The curvature of the energy in N for hard-core bosons on two tetrahedra that share an edge

The bonds ⟨ij⟩ are 1–2, 1–3, 1–4, 2–3, 2–4, 3–4, 3–5, 3–6, 4–5, 4–6, 5–6. N bosons, at most one to a site, have H = Σ [V nᵢnⱼ − t(bᵢ†bⱼ + bⱼ†bᵢ)]. With E(N) the lowest eigenvalue, is G = E(N + 1) + E(N − 1) − 2E(N) positive?
  (a) N = 3; t = 3; V = −1
  (b) N = 3; t = 2; V = −1

Bounds are rounded outwards (lower ones down, upper ones up). Percentages come from the rounded numbers as printed.

(a) Take N = 2. No off-diagonal element is positive, so by Perron–Frobenius some ground state is nonnegative and has every symmetry. Up to the site permutations (1 5 2 6), (1 2) and (3 4), the amplitudes (with their weights) are ψ₁ on 110000 (2), ψ₂ on 101000 (8), ψ₃ on 100010 (4), ψ₄ on 001100 (1). The weight w counts the configurations that share an amplitude. H is symmetric for the squared norm Σ wψ², and ⟨H⟩ = Σ wψ(Hψ)/Σ wψ². On the amplitudes, H acts as
  (Hψ)₁ = −ψ₁ − 12ψ₂
  (Hψ)₂ = −3ψ₁ − 7ψ₂ − 6ψ₃ − 3ψ₄
  (Hψ)₃ = −12ψ₂ − 6ψ₃
  (Hψ)₄ = −24ψ₂ − ψ₄
For any positive ψ, the lowest level is a weighted average of the entry-by-entry ratios Hψ/ψ, as the overlap of ψ with that nonnegative ground state shows. So the least ratio is a lower bound (Barta), while ⟨H⟩ is an upper bound. ψ = (11, 16, 15, 22) gives Hψ = (−203, −301, −282, −406), with ratios of about −18.45, −18.81, −18.8, −18.45. The least gives E(2) ≥ −301/16 = −18.8125, and ⟨H⟩ = (−4466 − 38528 − 16920 − 8932)/(242 + 2048 + 900 + 484) ≤ −18.7387.

Take N = 3. The amplitudes (with their weights) are ψ₁ on 111000 (4), ψ₂ on 110010 (4), ψ₃ on 101100 (4), ψ₄ on 101010 (8). Now
  (Hψ)₁ = −6ψ₁ − 6ψ₂ − 6ψ₃
  (Hψ)₂ = −6ψ₁ − 4ψ₂ − 12ψ₄
  (Hψ)₃ = −6ψ₁ − 6ψ₃ − 12ψ₄
  (Hψ)₄ = −6ψ₂ − 6ψ₃ − 11ψ₄
ψ = (18, 23, 26, 26) gives Hψ = (−402, −512, −576, −580), with ratios of about −22.33, −22.26, −22.15, −22.31. The least gives E(3) ≥ −67/3 ≥ −22.3334, and ⟨H⟩ = (−28944 − 47104 − 59904 − 120640)/(1296 + 2116 + 2704 + 5408) ≤ −22.2658.

Take N = 4. The amplitudes (with their weights) are ψ₁ on 111100 (2), ψ₂ on 111010 (8), ψ₃ on 110011 (1), ψ₄ on 101110 (4). Now
  (Hψ)₁ = −6ψ₁ − 12ψ₂
  (Hψ)₂ = −3ψ₁ − 10ψ₂ − 3ψ₃ − 6ψ₄
  (Hψ)₃ = −24ψ₂ − 2ψ₃
  (Hψ)₄ = −12ψ₂ − 11ψ₄
ψ = (20, 27, 32, 29) gives Hψ = (−444, −600, −712, −643), with ratios of about −22.2, −22.22, −22.25, −22.17. The least gives E(4) ≥ −89/4 = −22.25, and ⟨H⟩ = (−17760 − 129600 − 22784 − 74588)/(800 + 5832 + 1024 + 3364) ≤ −22.2079.

Hence G ≥ −22.25 − 18.8125 − 2·(−22.2658) = 3.4691 and G ≤ −22.2079 − 18.7387 − 2·(−22.3334) = 3.7202, a range of 7.0% of the uncertified numerical value 3.584. So G > 0, and at any chemical potential μ strictly between −3.4533 and 0.0158, E − μN is lower at N = 3 than at 2 or 4.

(b) Take N = 2. Up to the site permutations (1 5 2 6), (1 2) and (3 4), the amplitudes (with their weights) are ψ₁ on 110000 (2), ψ₂ on 101000 (8), ψ₃ on 100010 (4), ψ₄ on 001100 (1). Now
  (Hψ)₁ = −ψ₁ − 8ψ₂
  (Hψ)₂ = −2ψ₁ − 5ψ₂ − 4ψ₃ − 2ψ₄
  (Hψ)₃ = −8ψ₂ − 4ψ₃
  (Hψ)₄ = −16ψ₂ − ψ₄
ψ = (17, 25, 23, 34) gives Hψ = (−217, −319, −292, −434), with ratios of about −12.76, −12.76, −12.70, −12.76. The least gives E(2) ≥ −217/17 ≥ −12.7648, and ⟨H⟩ = (−7378 − 63800 − 26864 − 14756)/(578 + 5000 + 2116 + 1156) ≤ −12.7455.

Take N = 3. The amplitudes (with their weights) are ψ₁ on 111000 (4), ψ₂ on 110010 (4), ψ₃ on 101100 (4), ψ₄ on 101010 (8). Now
  (Hψ)₁ = −5ψ₁ − 4ψ₂ − 4ψ₃
  (Hψ)₂ = −4ψ₁ − 3ψ₂ − 8ψ₄
  (Hψ)₃ = −4ψ₁ − 5ψ₃ − 8ψ₄
  (Hψ)₄ = −4ψ₂ − 4ψ₃ − 8ψ₄
ψ = (28, 34, 40, 39) gives Hψ = (−436, −526, −624, −608), with ratios of about −15.57, −15.47, −15.6, −15.59. The least gives E(3) ≥ −78/5 = −15.6, and ⟨H⟩ = (−48832 − 71536 − 99840 − 189696)/(3136 + 4624 + 6400 + 12168) ≤ −15.5691.

Take N = 4. The amplitudes (with their weights) are ψ₁ on 111100 (2), ψ₂ on 111010 (8), ψ₃ on 110011 (1), ψ₄ on 101110 (4). Now
  (Hψ)₁ = −6ψ₁ − 8ψ₂
  (Hψ)₂ = −2ψ₁ − 8ψ₂ − 2ψ₃ − 4ψ₄
  (Hψ)₃ = −16ψ₂ − 2ψ₃
  (Hψ)₄ = −8ψ₂ − 9ψ₄
ψ = (24, 30, 34, 33) gives Hψ = (−384, −488, −548, −537), with ratios of about −16, −16.27, −16.12, −16.27. The least gives E(4) ≥ −179/11 ≥ −16.2728, and ⟨H⟩ = (−18432 − 117120 − 18632 − 70884)/(1152 + 7200 + 1156 + 4356) ≤ −16.2339.

Hence G ≥ −16.2728 − 12.7648 − 2·(−15.5691) = 2.1006 and G ≤ −16.2339 − 12.7455 − 2·(−15.6) = 2.2206, a range of 5.6% of the numerical value 2.158. So G > 0, and at any chemical potential μ strictly between −2.8043 and −0.7037, E − μN is lower at N = 3 than at 2 or 4.